Ising model on the square-octagon lattice, with J₁, J₂, J₃, J₅ and h

The infinite square-octagon lattice consists of the integer points (x, y) with exactly one coordinate divisible by 3, with metric R² = x² + y². Each site has a spin σ = ±1, and H = Σ J σᵢσⱼ − Σ h σᵢ, counting each pair once, with couplings labelled by symmetry class.

class | R² | example | pairs per site
1 | 1 | (1,0) to (2,0) | 1/2
2 | 2 | (1,0) to (0,1) | 1
3 | 4 | (−1,0) to (1,0) | 1/2
5 | 8 | (2,0) to (0,2) | 1

Bound the ground-state energy per site, E₀, for (J₁, J₂, J₃, J₅, h) = (5, 1, 2, 1, 6), (4, −2, −3, 3, 9), (4, −1, −1, 1, 1), (2, 1, 1, −1, 3), (3, 2, 1, −1, 5) and (5, −1, 1, 1, 6).

With spatial averages M = ⟨σ⟩ and C = ⟨σᵢσⱼ⟩, the energy per site is E = (1/2)J₁C₁ + J₂C₂ + (1/2)J₃C₃ + J₅C₅ − hM. An inequality that holds in every state of a small cluster can be averaged over all the cluster's symmetry images. That makes it a linear constraint on these moments in any configuration, periodic or not. Below, a, b, c, … are the values on a cluster's sites, in order, and brackets give the classes of their pairs. Each step adds a constraint that the last optimum violates, and minimizes E again. The steps were picked from a wider search, with the final certificate known.

For (5, 1, 2, 1, 6), E = −6M + (5/2)C₁ + C₂ + C₃ + C₅. Term by term, E ≥ −23/2 at the moments (M, C₁, C₂, C₃, C₅) = (1, −1, −1, −1, −1).
On the pair a (1,0), b (2,0) [in class 1], L₁ = ⟨(1−a)(1−b)⟩ = 1 − 2M + C₁ ≥ 0. It was −2 at the last optimum; now linear programming gives E ≥ −13/2 at (1, 1, −1, −1, −1).
On (2,0), (0,2) [in class 5], L₂ = ⟨(1−a)(1−b)⟩ = 1 − 2M + C₅ ≥ 0. It was −2; now E ≥ −11/2 at (0, −1, −1, −1, −1).
On the right triangle a (−1,0), b (1,0), c (0,1) [ac, bc in class 2; ab in 3], ⟨(a+b+c)²⟩ = 3 + 4C₂ + 2C₃ ≥ 1, as the sum is odd, so L₃ = 1 + 2C₂ + C₃ ≥ 0. It was −2; now E ≥ −9/2 at (0, −1, 0, −1, −1).
On a (1,0), b (0,1), c (0,2), d (2,0) [bc, da in 1; ab in 2; cd in 5], one of a = b, b ≠ c, c ≠ d, d ≠ a must fail. Their failure rates obey (1 − C₂)/2 + 2(1 + C₁)/2 + (1 + C₅)/2 ≥ 1, or L₄ = 2 + 2C₁ − C₂ + C₅ ≥ 0. It was −1; now E ≥ −13/3 at (1/6, −2/3, 0, −1, −2/3).
On (−1,0), (1,0) [in class 3], L₅ = ⟨(1−a)(1−b)⟩ = 1 − 2M + C₃ ≥ 0. It was −1/3; now E ≥ −59/14 at (1/7, −5/7, −1/7, −5/7, −5/7).
On the square a (0,−1), b (−1,0), c (1,0), d (0,1) [ab, ac, bd, cd in 2; ad, bc in 3], ⟨(a+b+c+d−1)²⟩ = 5 − 8M + 8C₂ + 4C₃ ≥ 1, so L₆ = 1 − 2M + 2C₂ + C₃ ≥ 0. It was −2/7; now E ≥ −4 at (1/6, −2/3, 0, −2/3, −2/3).
On a (1,0), b (2,0), c (0,2), d (−2,0), e (−1,0) [ab, de in 1; ea in 3; bc, cd in 5], one of a ≠ b, b ≠ c, c ≠ d, d ≠ e, e ≠ a must fail. Their failure rates obey 2(1 + C₁)/2 + 2(1 + C₅)/2 + (1 + C₃)/2 ≥ 1, or L₇ = 3 + 2C₁ + C₃ + 2C₅ ≥ 0. It was −1/3; now E ≥ −39/10 at (1/5, −3/5, 0, −3/5, −3/5).
On a (−1,0), b (1,0), c (2,0), d (0,1), e (0,2), add these lines, whose means follow the arrows:
  −(b + c + d + e) → −4M
  bc + de → 2C₁
  bd → C₂
  ab → C₃
  ce → C₅
  cd − ae → 0, in a further class 4, with R² = 5
Over 2⁵ states the least sum is −3, so L₈ = 3 − 4M + 2C₁ + C₂ + C₃ + C₅ ≥ 0. It was −1/5; now E ≥ −15/4 at (1/4, −1/2, 0, −1/2, −1/2).
The certificate is E + 15/4 = L₁ + (1/4)L₂ + (1/8)L₅ + (1/8)L₆ + (3/4)L₈, in which no term is negative. From above, a search of periodic cells suggests σ = −1 only at (0,−4), (1,0), (5,0), (0,1), (1,3), (0,5), with periods (3,3), (6,−6) (16-site cell). Per cell 6 of 8, 8 of 16, 6 of 8 and 12 of 16 pairs are antiparallel, which matches the optimum, so E₀ = −15/4.
Relative to the ordering energy (a uniformly random configuration’s energy minus this one’s), 15/4, the gap went 207%, 73%, 47%, 20%, 16%, 12%, 6.7%, 4.0%, 0, and dropping one constraint reopens it to 47% (L₁), 6.7% (L₂), 2.2% (L₅), 2.2% (L₆) or 4.0% (L₈). For general couplings the multipliers are (h − J₃ − 2J₅)/2 on L₁, (2J₅ + h − J₁ − J₃)/4 on L₂, (3J₃ + h − J₁ − 4J₂ − 2J₅)/8 on L₅, (4J₂ + h − J₁ − J₃ − 2J₅)/8 on L₆ and (J₁ + J₃ + 2J₅ − h)/4 on L₈. Varying h alone, the proof holds for 5 ≤ h ≤ 9. Below 5 the structure is beaten by σ = −1 only where 3x + y ≡ 0, 1, 5 mod 6 (8-site cell), with moments (0, −1, −1, 1, −1). Above 9 it is beaten by σ = −1 only where y ≡ 1 mod 3 (4-site cell), with moments (1/2, 0, 0, 0, 0).

For (4, −2, −3, 3, 9), E = −9M + 2C₁ − 2C₂ − (3/2)C₃ + 3C₅. With L₁ to L₈, E ≥ −49/6 at (1/3, −1/3, 1, 1, −1/3).
On a (1,0), b (2,0), c (0,1), d (3,1), e (0,2), f (3,2), add:
  −(a + b + e + f) → −4M
  2ab + ce + df → 4C₁
  −2(ac + bd) → −4C₂
  af + be → 2C₅
  ef − cd → 0, in a further class 6′, with R² = 9
Over 2⁶ states the least sum is −6, so L₉ = 3 − 2M + 2C₁ − 2C₂ + C₅ ≥ 0. It was −2/3; now E ≥ −8 at (1/2, 0, 1, 1, 0).
The certificate is E + 8 = (3/2)L₁ + (11/4)L₂ + (1/4)L₉ + (3/2)(1 − C₂) + (3/2)(1 − C₃). Take σ = −1 only at (0,−1), (−1,0), (1,0), (0,1), with periods (6,0), (0,6) (16-site cell). Per cell 4 of 8, 0 of 16, 0 of 8 and 8 of 16 pairs are antiparallel, which matches the optimum, so E₀ = −8.
Relative to the ordering energy, 8, the gap went 2.1%, 0, and dropping one constraint reopens it to 19% (L₁), 69% (L₂) or 2.1% (L₉). For general couplings the multipliers are (h − 2J₅)/2 on L₁, (2J₅ + h − J₁)/4 on L₂, (J₁ + 2J₅ − h)/4 on L₉, (h − J₁ − 2J₂ − 2J₅)/2 on (1 − C₂) and −J₃/2 on (1 − C₃). Varying J₅ alone, the proof holds for 5/2 ≤ J₅ ≤ 9/2. Below 5/2 the structure is beaten by σ = +1 everywhere, with moments (1, 1, 1, 1, 1). Above 9/2 it is beaten by σ = −1 only where y ≡ 0, 1, 5 mod 6 (8-site cell), with moments (0, 0, 1, 1, −1).

For (4, −1, −1, 1, 1), E = −M + 2C₁ − C₂ − (1/2)C₃ + C₅. With L₁ to L₉, E ≥ −11/4 at (1/4, −1/2, 1/2, 1, −1/2).
The certificate is E + 11/4 = (1/4)L₁ + (1/8)L₂ + (3/4)L₄ + (1/8)L₉ + (1/2)(1 − C₃). Take σ = −1 only at (0,−1), (−1,0), (1,0), (0,1), (−1,3), (1,3), with periods (6,0), (0,6) (16-site cell). Per cell 6 of 8, 4 of 16, 0 of 8 and 12 of 16 pairs are antiparallel, which matches the optimum, so E₀ = −11/4.
Relative to the ordering energy, 11/4, dropping one constraint reopens the gap to 9.1% (L₁), 3.0% (L₂), 27% (L₄) or 3.0% (L₉). The simpler choice of σ = −1 only where x + y ≡ 0 mod 2 (8-site cell) has moments (0, −1, 1, 1, 1), so the certificate's nonzero term is L₂ = 2, and it lies (1/8)·2 = 1/4 above the lower bound.

For (2, 1, 1, −1, 3), E = −3M + C₁ + C₂ + (1/2)C₃ − C₅. With L₁ to L₉, E ≥ −5/2 at (1, 1, 0, 1, 1).
On (1,0), (0,1) [in class 2], L₁₀ = ⟨(1−a)(1−b)⟩ = 1 − 2M + C₂ ≥ 0. It was −1, but (1/2, 0, 0, 0, 1) still reaches −5/2.
On a (0,−1), b (−1,0), c (1,0), d (2,0), e (0,1), f (0,2), add:
  −(d + f) − 2(a + b + c + e) → −10M
  2(cd + ef) → 4C₁
  ab + ac + be + ce → 4C₂
  ae + bc → 2C₃
  −3df → −3C₅
  ad + bf − (cf + de) → 0, in class 4
Over 2⁶ states the least sum is −7, so L₁₁ = 7 − 10M + 4C₁ + 4C₂ + 2C₃ − 3C₅ ≥ 0. It was −1; now E ≥ −23/10 at (3/5, 1/5, 1/5, 1/5, 1).
The certificate is E + 23/10 = (1/5)L₁ + (1/10)L₅ + (1/5)L₁₀ + (1/5)L₁₁ + (2/5)(1 − C₅). Take σ = −1 only at (4,0), (0,1), (2,3), (0,5), with periods (6,−3), (3,6) (20-site cell). Per cell 4 of 10, 8 of 20, 4 of 10 and 0 of 20 pairs are antiparallel, which matches the optimum, so E₀ = −23/10.
Relative to the ordering energy, 23/10, the gap went 8.7%, 8.7%, 0, and dropping one constraint reopens it to 8.7% (L₁), 8.7% (L₅), 8.7% (L₁₀) or 8.7% (L₁₁). As C₁ = 1/5 + (1/5)L₁ − (2/5)L₅ − (4/5)L₁₀ + (1/5)L₁₁ − (3/5)(1 − C₅), any configuration within ε of E₀ has 1/5 − 4ε ≤ C₁ ≤ 1/5 + ε.

For (3, 2, 1, −1, 5), E = −5M + (3/2)C₁ + 2C₂ + (1/2)C₃ − C₅. With L₁ to L₁₁, E ≥ −10/3 at (1/3, −1/3, −1/3, 1, 1).
On the sites of L₉, add:
  −(a + b + c + d) → −4M
  2ab + ce + df → 4C₁
  ac + bd → 2C₂
  −2(af + be) → −4C₅
  cd − ef → 0, in class 6′
Over 2⁶ states the least sum is −6, so L₁₂ = 3 − 2M + 2C₁ + C₂ − 2C₅ ≥ 0. It was −2/3; now E ≥ −13/4 at (1/2, 0, 0, 1/2, 1).
The certificate is E + 13/4 = (1/4)L₁ + (7/8)L₁₀ + (1/4)L₁₁ + (1/8)L₁₂. Take σ = −1 only where 2x + 3y ≡ 0, 4 mod 6 (8-site cell). Per cell 3 of 4, 6 of 8, 1 of 4 and 2 of 8 pairs are antiparallel, and the moments are (1/4, −1/2, −1/2, 1/2, 1/2), so E₀ = −13/4.
Relative to the ordering energy, 13/4, the gap went 2.6%, 0, and dropping one constraint reopens it to 7.7% (L₁), 23% (L₁₀), 7.7% (L₁₁) or 2.6% (L₁₂). The simpler choice of σ = −1 only where y ≡ 1 mod 3 (4-site cell) has moments (1/2, 0, 0, 0, 0), so the certificate's nonzero terms are L₁₁ = 2 and L₁₂ = 2, and it lies (1/4)·2 + (1/8)·2 = 3/4 above the lower bound.

For (5, −1, 1, 1, 6), E = −6M + (5/2)C₁ − C₂ + (1/2)C₃ + C₅. With L₁ to L₁₂, E ≥ −4 at (1/2, 0, 1, 0, 0).
On the sites of L₃, (a+b−c)² ≥ 1 gives L₁₃ = 1 − 2C₂ + C₃ ≥ 0. It was −1; now E ≥ −19/5 at (1/5, −3/5, 1/5, −3/5, −3/5).
On a (0,−2), b (−2,0), c (−1,0), d (1,0), e (2,0), f (0,1), add:
  2f − 2(a + b + c + d + e) → −8M
  3(bc + de) → 6C₁
  −2(cf + df) → −4C₂
  2cd → 2C₃
  2(ab + ae) → 4C₅
  2(ac + ad) − 2(bf + ef) → 0, in class 4
  bd + ce − 2af → 0, in a further class 6, with R² = 9
Over 2⁶ states the least sum is −8, so L₁₄ = 4 − 4M + 3C₁ − 2C₂ + C₃ + 2C₅ ≥ 0. It was −4/5; now E ≥ −11/3 at (1/3, −1/3, 2/3, 1/3, −1/3).
The certificate is E + 11/3 = 2L₁ + (2/3)L₂ + (1/3)L₁₃ + (1/6)L₁₄. Take σ = −1 only where 3x − y ≡ 0, 2, 7 mod 9 (12-site cell). Per cell 4 of 6, 4 of 12, 4 of 6 and 8 of 12 pairs are antiparallel, and the moments are (1/3, −1/3, 1/3, −1/3, −1/3), so E₀ = −11/3.
Relative to the ordering energy, 11/3, the gap went 9.1%, 3.6%, 0, and dropping one constraint reopens it to 50% (L₁), 36% (L₂), 9.1% (L₁₃) or 3.6% (L₁₄). The simpler choice of σ = −1 only where 2x + 3y ≡ 0, 1 mod 6 (8-site cell) has moments (1/4, −1/2, 1/2, 1/2, −1/2), so the certificate's nonzero term is L₁₃ = 1/2, and it lies (1/3)·(1/2) = 1/6 above the lower bound.

The searches whose results were kept took 0.7 s.